The ground-state spin of spins 1/2 on a 12-site fragment of the face-centred cubic lattice

All 12 sites have spin s = 1/2. H = Σ J Sᵢ·Sⱼ over 23 bonds:
J = 1 on 1–3, 1–6, 2–5, 2–7, 3–6, 3–8, 3–10, 4–6, 4–7, 4–10, 4–11, 4–12, 5–7, 5–9, 5–11, 6–10, 6–12, 7–11, 7–12, 8–10, 9–11, 10–12, 11–12
Without diagonalizing, which total spin from 0 to 6 has the least energy E(S)? M is the total Sᶻ.

Bounds are rounded outwards (lower ones down, upper ones up). Differences and the percentage come from the printed bounds.

Lieb–Mattis fails on the loop 1–3–6–1, with its 3 antiferromagnetic bonds. A best collinear state turns 6, 7, 10, 11 down and frustrates 1–3, 2–5, 3–8, 4–12, 5–9, 6–10, 7–11, for an energy −5.75 + 2×1.75 = −2.25 and |M| = 2. Others tie with it at |M| = 0 and 1.

S(A) sums the spins on the sites A, and a ⊗ b → c gives the sizes of two spins and of their sum. In a coupled state Sᵢ acts as gᵢS(A) (projection theorem), with g = 1 at first. Joining A to B adds the energy K times the product S(A)·S(B), where K = Σ J gᵢgⱼ over the bonds between them:
  Align S(2,9) to 1: g = 1/2.
  Align S(4,12) to 1: g = 1/2, inner bonds 1×0.25 = 0.25.
  Align S(6,7,11) to 3/2: g = 1/3, inner bonds 1×0.25 = 0.25.
  S₁ with S₃, 1/2 ⊗ 1/2 → 0: product (0 − 0.75 − 0.75)/2 = −0.75, K = 1, energy −0.75.
  S₈ with S₁₀, 1/2 ⊗ 1/2 → 0: product (0 − 0.75 − 0.75)/2 = −0.75, K = 1, energy −0.75.
  S(4,12) with S(6,7,11), 1 ⊗ 3/2 → 1/2: product (0.75 − 2 − 3.75)/2 = −2.5, K = 6×1×(1/3)×(1/2) = 1, energy −2.5; g scales by (2 − 2.5)/0.75 = −2/3 and 5/3.
  S(2,9) with S(4,6,7,11,12), 1 ⊗ 1/2 → 1/2: product (0.75 − 2 − 0.75)/2 = −1, K = 2×1×(1/2)×(5/9) = 5/9, energy −5/9; g scales by (2 − 1)/0.75 = 4/3 and −1/3.
  S(2,4,6,7,9,11,12) with S₅, 1/2 ⊗ 1/2 → 0: product (0 − 0.75 − 0.75)/2 = −0.75, K = 2×1×(2/3) + 2×1×(−5/27) = 26/27, energy −13/18.
So min E ≤ 2×0.25 − 2×0.75 − 2.5 − 5/9 − 13/18 = −43/9, with S = 0. A matrix-product state certifies E(0) ≤ −5.0819. Any sector with a lower bound above that is out.

Split H − 2M into solvable pieces, whose minima add up to a lower bound. M′ is a piece's own M:
  −S₄·S₁₂ is least at 1/2 ⊗ 1/2 → 1: −0.25
  0.5 S(1,3,6)² − M′ is least at spin 1/2: 0.5×0.75 − 1×(1/2) = −0.125; likewise S(2,5,7)², S(3,8,10)² and S(5,9,11)²
  0.5 S(4,6,10,12)² − M′ is least at spin 0: 0.5×0 − 1×0 = 0; likewise S(4,7,11,12)²
Bonds in several pieces get their full J: 2×1 − 1 = 1 on 4–12 (and bonds equivalent by symmetry). The pieces' fields total 1 on 1, 2, 8, 9; 2×1 = 2 on 3…7, 10, 11, 12. The field missing on single spins costs at most 4×1×(1/2) = 2. Subtract the squares' s(s+1) terms, 7.5. The sum is −0.25 − 4×0.125 − 2 − 7.5 = −10.25, so at M = S, E(S) ≥ −10.25 + 2S. That reaches −5.0819 at S ≈ 2.58, and excludes S ≥ 3.

A moment bound minimizes ⟨H⟩ requiring only ⟨O†O⟩ ≥ 0 for spin polynomials O of a given degree (at degree 3, scalars and vectors on connected sites), and that S² acts as S(S+1) in the moments used. Optimality adds two facts about a sector's lowest state: ⟨[H, Sᵢ·Sⱼ×Sₖ]⟩ = 0, and ⟨[O, [H, O]]⟩ ≥ 0 for O = Σ c Sᵢ·Sⱼ. Certified bounds on E(S) (costs are for S = 0), with a dash where one wasn't run:
S | multiplets | degree 1 (16 moments, <0.1 s) ≥ | degree 2 (213, 0.2 s) ≥ | + optimality (213, 0.5 s) ≥ | + degree 3 (606, 2 s) ≥ | trial ≤
0 | 132 | −8.1660 | −5.1943 | −5.1640 | −5.0835 | −5.0819
1 | 297 | −8.2501 | −5.1180 | −5.0759 | −4.8652 | −4.8137
2 | 275 | −8.0705 | −4.5421 | – | – | –
The spins not listed are already excluded.

Degree 1 removes none; degree 2 removes S = 2; optimality removes S = 1. E(0) is enclosed to 0.0016 (0.031% of 5.0819). So the ground state has S = 0. The lowest level of another spin lies between −4.8652 + 5.0819 = 0.2167 and −4.8137 + 5.0835 = 0.2698 higher. In H − hM, no higher spin crosses before h = 0.2167.

Uncertified, symmetrized ⟨Sᵢ·Sⱼ⟩ at S = 0 in the last relaxation (trial state in brackets), for one bond of each symmetry class: −0.47 (−0.47) on 1–3, −0.38 (−0.38) on 1–6, 0.11 (0.12) on 3–6, −0.35 (−0.35) on 4–6, 0.25 (0.25) on 4–12, 0.19 (0.19) on 6–10.